Cutting a C₁₅H₁₃ anion with two hexagons into fragments: lower bounds in the Hubbard model

The neutral parent is C₁₅H₁₃, with the SMILES C=Cc1ccc([CH]c2ccccc2)cc1. Its 15 carbons, numbered in that order, have one π orbital each, and the 16 bonds are 1–2–…–13, 14–15, 3–15, 6–14 and 8–13. The Hamiltonian is H = −t Σ hᵢⱼ + U Σ nᵢ↑nᵢ↓, where hᵢⱼ = Σσ (c†ᵢσ cⱼσ + h.c.) hops along a bond. Here t = 1 and U = 4, so energies are in units of t.

We bound E₀, the lowest energy of this finite lattice model with 16 π electrons, using interacting pieces of at most six atoms.

Bounds are rounded outwards (lower ones down, upper ones up). Gaps and percentages come from the printed numbers.

From above, the best determinant found, which breaks spin symmetry with |n↑ − n↓| up to 0.87, gives −4.298 and a matrix-product state of bond dimension 200 gives E₀ ≤ −6.514, with a hopping energy of −16.2. For a lower bound, put xᵢ = nᵢ − 1 and qᵢ = xᵢ²/2. Since Σxᵢ = 1, the on-site terms equal 4Σqᵢ + 2, and any multiple μ(Σxᵢ − 1) can be subtracted. If H is cut into pieces, E₀ is at least the sum of their lowest eigenvalues, each taken over all electron numbers N and spins S (Anderson's bound).

Start with the bonds. Each term is shared equally among those of the 16 pieces that contain it. Here μ = 2.4, which leaves a constant of 4.4. Like pieces share a row.

piece | how many | N, S | energy ≥
−h₁₂ + 4q₁ + 2q₂ − 2.4x₁ − 1.2x₂ | 1 | 3, 1/2 | −1.3050
−h₂₃ + 2q₂ + (4/3)q₃ − 1.2x₂ − 0.8x₃ | 9 | 2, 0 | −1.3498
−h₄₅ + 2(q₄ + q₅) − 1.2(x₄ + x₅) | 6 | 2, 0 | −1.2361

So E₀ ≥ 4.4 − 1.3050 − 9×1.3498 − 6×1.2361 = −16.4698. The pieces' ground states disagree: ⟨q₂⟩ is 0.158 in {2, 3} but 0.225 in {1, 2} (the symmetry-averaged trial state has 0.109). Moving a little of a term to the piece where it contributes the higher energy raises the sum.

The next table tunes the shares, then adds a free-electron piece that spans the whole graph (its minimum is −Σ|one-electron levels|), and then lets overlapping pieces trade terms Sᵢ·Sⱼ, xᵢxⱼ and longer hops that cancel in the sum. Each entry has its own tuned μ. A piece that lies inside a larger one is dropped. A linking piece is a bond that those rings miss, with its neighbours if that makes at most six.

pieces | how many | atoms in each | equal | tuned | free piece | trades | gap/hopping energy | seconds
bonds | 16 | 2 | −16.47 | −16.33 | −12.33 | −12.33 | 36% | 1.4
stars (an atom and its neighbours) | 14 | 3–4 | −9.50 | −8.50 | −8.50 | −8.42 | 12% | 2.8
connected triples | 20 | 3 | −10.48 | −9.62 | −9.43 | −9.14 | 16% | 2.9
hexagons with linking pieces | 5 | 5–6 | −8.12 | −7.31 | −7.31 | −7.15 | 3.9% | 8.9
connected sets of four | 27 | 4 | −9.94 | −8.14 | −8.14 | −7.88 | 8.4% | 6.6
bonds with all their neighbours | 15 | 4–5 | −9.30 | −7.85 | −7.85 | −7.58 | 6.6% | 8.1

For the hexagons with linking pieces, the three steps remove 50%, 0% and 10% of the equal shares' gap.

Here is a whole certificate on the hexagons with linking pieces, with the shares from the column “tuned” rounded. Here μ = 1.1, which leaves a constant of 3.1. A piece's slack is its mean in the trial state less its bound.

piece | copies | N, S | energy ≥ | slack
−(h₁₂ + h₂₃) − 0.3(h₃₄ + h₃,₁₅) + 4(q₁ + q₂) + 2.4q₃ + 0.5(q₄ + q₁₅) − 1.1(x₁ + x₂) − 0.5x₃ − 0.1(x₄ + x₁₅) | 1 | 5, 1/2 | −1.668 | 0.177
−0.7(h₃₄ + h₃,₁₅) − (h₄₅ + h₁₄,₁₅) − 0.6(h₅₆ + h₆,₁₄) + 1.6q₃ + 3.5(q₄ + q₁₅) + 3.6(q₅ + q₁₄) + 1.4q₆ − 0.6x₃ − (x₄ + x₅ + x₁₄ + x₁₅) − 0.5x₆ | 1 | 7, 1/2 | −3.045 | 0.197
−0.4(h₅₆ + h₆,₁₄) − 0.7h₆₇ − 0.2h₇₈ + 0.4(q₅ + q₁₄) + 2.3q₆ + 1.9q₇ + 0.2q₈ − 0.1(x₅ + x₈ + x₁₄) − 0.4x₆ − 0.5x₇ | 1 | 5, 1/2 | −1.148 | 0.171
−0.3h₆₇ − 0.8h₇₈ − 0.4(h₈₉ + h₈,₁₃) + 0.3q₆ + 2.1q₇ + 2.5q₈ + 0.4(q₉ + q₁₃) − 0.2x₆ − 0.6x₇ − 0.4x₈ − 0.1(x₉ + x₁₃) | 1 | 6, 1 | −1.335 | 0.213
−0.6(h₈₉ + h₈,₁₃) − (h₉,₁₀ + h₁₀,₁₁ + h₁₁,₁₂ + h₁₂,₁₃) + 1.3q₈ + 3.6(q₉ + q₁₃) + 4(q₁₀ + q₁₁ + q₁₂) − 0.6x₈ − (x₉ + x₁₃) − 1.1(x₁₀ + x₁₁ + x₁₂) | 1 | 6, 0 | −3.249 | 0.072

So E₀ ≥ 3.1 − 1.668 − 3.045 − 1.148 − 1.335 − 3.249 = −7.345. The slacks add up to 0.830, which is this certificate's gap up to rounding, and 26% of that lies in the piece on {6, 7, 8, 9, 13}. The best entry in the table of all the cuts gives −7.15 ≤ E₀ ≤ −6.514.